Bosons with density-assisted hopping on the chain of linked triangles at filling 1

Each site of the infinite chain of linked triangles (each triangle has a base AA and a tip B, and a link joins each base to the next) holds any number of bosons, n = b†b. An A site (2/3 of all) has 1 tip bond, 1 base bond and 1 link bond, and a B site has 2 tip bonds.
H = −Σ_tip K_ij − ¼ Σ_base K_ij − ¼ Σ_link K_ij + Σ u_i, with K_ij = b_i†b_j + 0.05b_i†(n_i + n_j)b_j + h.c. and u = ¾n(n − 1).
Bound e, the lowest energy per site at mean density ⟨n⟩ = 1.

Bounds and percentage ranges are rounded outwards (lower ends down, upper ends up). Gaps and other percentages come from the printed numbers.

Anderson's bound writes H as a sum of overlapping cluster Hamiltonians h, each at least its lowest level. A chemical potential handles the density: replacing u by v = u + 0.7n shifts e by 0.7. Each h conserves N = Σ n, so small N can be diagonalized (levels at or near the minimum are rounded down, to certified floors). For the tail of large N, h is bounded by a sum of one-site floors, since K_ij ≤ κ_i + κ_j with κ = 0.95n + 0.1n².
A tip bond, from A to B, has h = −K₁₂ + (2/3)v₁ + ½v₂. On |0, 2⟩, |1, 1⟩, |2, 0⟩ it is [1.45, −1.05√2, 0; −1.05√2, 49/60, −1.05√2; 0, −1.05√2, 29/15]. For N = 0…4 the lowest levels are 0, −0.593, −0.9, −0.893, −0.566. For whole n the floor is 0.4n² − (59/60)n ≥ 0.6n − 47/30 on A and 0.275n² − 0.975n ≥ 0.6n − 2.25 on B, so h ≥ 0.6N − 229/60, which is at least −0.8167 from N = 5 on.
A base bond has h = −¼K₁₂ + (1/6)(v₁ + v₂). On |1, 1⟩, |2, 0⟩ (symmetrized) it is [7/30, −0.525; −0.525, 29/60]. For N = 0…4 the lowest levels are 0, −0.133, −0.1814, −0.134, 0.01. For whole n the floor is 0.1n² − (59/240)n ≥ 0.3n − 0.7375 on each end, so h ≥ 0.3N − 1.475, which is at least 0.025 from N = 5 on.
A link bond has the same h as a base bond.
So e ≥ −0.7 + 2/3 × (−0.9) + 1/3 × (−0.1814) + 1/3 × (−0.1814) ≥ −1.421.

For the star of bonds around an A site, let h be 0.84u + 0.6n at the centre, plus 0.42u + 0.395n − 0.87K for its tip neighbour, plus 0.05u + 0.09n − 0.125K for its base neighbour, plus 0.05u + 0.09n − 0.125K for its link neighbour. For N = 0…6 the lowest levels are 0, −0.407, −0.573, −0.6181, −0.6174, −0.58, −0.508, and none is below −0.404 from there to N = 12. For whole n the floor is 0.518n² − 1.094n ≥ 0.15n − 0.726 on the centre, 0.228n² − 0.7465n ≥ 0.15n − 0.881 on one tip, 0.025n² − 0.06625n ≥ 0.15n − 0.465 on one tip and 0.025n² − 0.06625n ≥ 0.15n − 0.465 on one tip, so h ≥ 0.15N − 2.537, which is at least −0.587 from N = 13 on.
For the star of bonds around a B site, let h be 0.16u + 0.07n at the centre, plus the mean of 0.12u + 0.16n − 0.26K over its 2 tip neighbours. For N = 0…7 the lowest levels are 0, −0.109, −0.174, −0.2056, −0.2066, −0.177, −0.118, −0.029. For whole n the floor is 0.094n² − 0.297n ≥ 0.09n − 0.398 on the centre and 0.032n² − 0.0885n ≥ 0.09n − 0.2475 on each of 2 tips, so h ≥ 0.09N − 0.893, which is at least −0.173 from N = 8 on.
The stars add up to H with u replaced by u + 0.86n, so e ≥ −0.86 + 2/3 × (−0.6181) + 1/3 × (−0.2066) ≥ −1.341.

Trial states bound e from above. The best Gutzwiller product of one-site states that was found has probabilities P(0), P(1), … ≈ 0.309, 0.479, 0.182, 0.028, 0.002, <0.001, … with |⟨b⟩| = 0.94 on A, and 0.235, 0.464, 0.242, 0.053, 0.006, <0.001, … with |⟨b⟩| = 1.04 on B. From its unrounded amplitudes, on-site energy 0.4974 and hopping −1.7316 give e ≤ −1.234. Products of clusters of 2 sites, holding 1/2 of the tip bonds and 1/2 of the link bonds, give −1.248. Matrix-product states of bond dimension 2, 4, 8 and 12 give −1.288, −1.299, −1.299 and −1.299.

In the table, a cluster's bonds first have equal weights within a class, each with its share of its ends. Then each u, n and bond gets its own weight. The chemical potential is optimized for every entry. Sectors up to the listed N (lower for a row's smaller clusters) are certified one by one, on symmetric states, which hold the lowest level by Perron–Frobenius. A double star is a bond and every bond that touches it. A star's rim is the bonds among its tips. 'With all neighbours' adds every adjacent site, and all bonds among them. A ball of radius 2 has the sites within two steps of one, and their bonds. An asterisk means that the tail's floor is reached, so a higher N could do better. Gaps from the reweighted bounds to −1.299 are relative to T = 1.72, the size of the hopping energy in the matrix-product state.
clusters | sites | N ≤ | states in the largest sector | e ≥ (equal) | e ≥ (reweighted) | gap | seconds
bonds | 2, 2, 2 | 24 | 25 | −1.421 | −1.418 | 6.9% | 0.2
triangles + link bonds | 3, 2 | 8 | 25 | −1.366 | −1.364 | 3.8% | 0.09
stars | 4, 3 | 13 | 560 | −1.346 | −1.341 | 2.4% | 0.9
stars with their rims | 4, 3 | 21 | 2024 | −1.344 | −1.329* | 1.7% | 3
triangles with all neighbours | 5 | 19 | 4455 | −1.321 | −1.320 | 1.2% | 3
double stars | 4, 5, 6 | 23 | 49140 | −1.326 | −1.319* | 1.2% | 31
bonds with all neighbours | 4, 5, 6 | 15 | 7752 | −1.325 | −1.316 | 0.99% | 2
balls of radius 2 | 7, 5 | 17 | 100947 | −1.319 | −1.312* | 0.76% | 100

For the balls of radius 2, leaving the weights of n, of u or of the bonds unoptimized gives −1.316, −1.317 or −1.318. With all weights free, also making equivalent sites agree on every P(n) up to n = 4 adds nothing visible. Thus −1.312 ≤ e ≤ −1.299, and the Gutzwiller bound is too high by 3.7% to 4.6% of T.

With the hopping scaled by s, using reweighted triangles with all neighbours:
s | e ≥ | Gutzwiller e ≤ | its largest |⟨b⟩|
1/4 | −0.142 | −0.067 | 0.80
1/2 | −0.487 | −0.405 | 0.97
3/4 | −0.893 | −0.808 | 1.01
5/4 | −1.755 (limited by the tail) | −1.671 | 1.05
As e is concave in s, the true hopping energy at s = 1 is at least (−1.755 + 1.299)/0.25 = −1.824 and at most (−1.299 + 0.487)/0.5 = −1.624.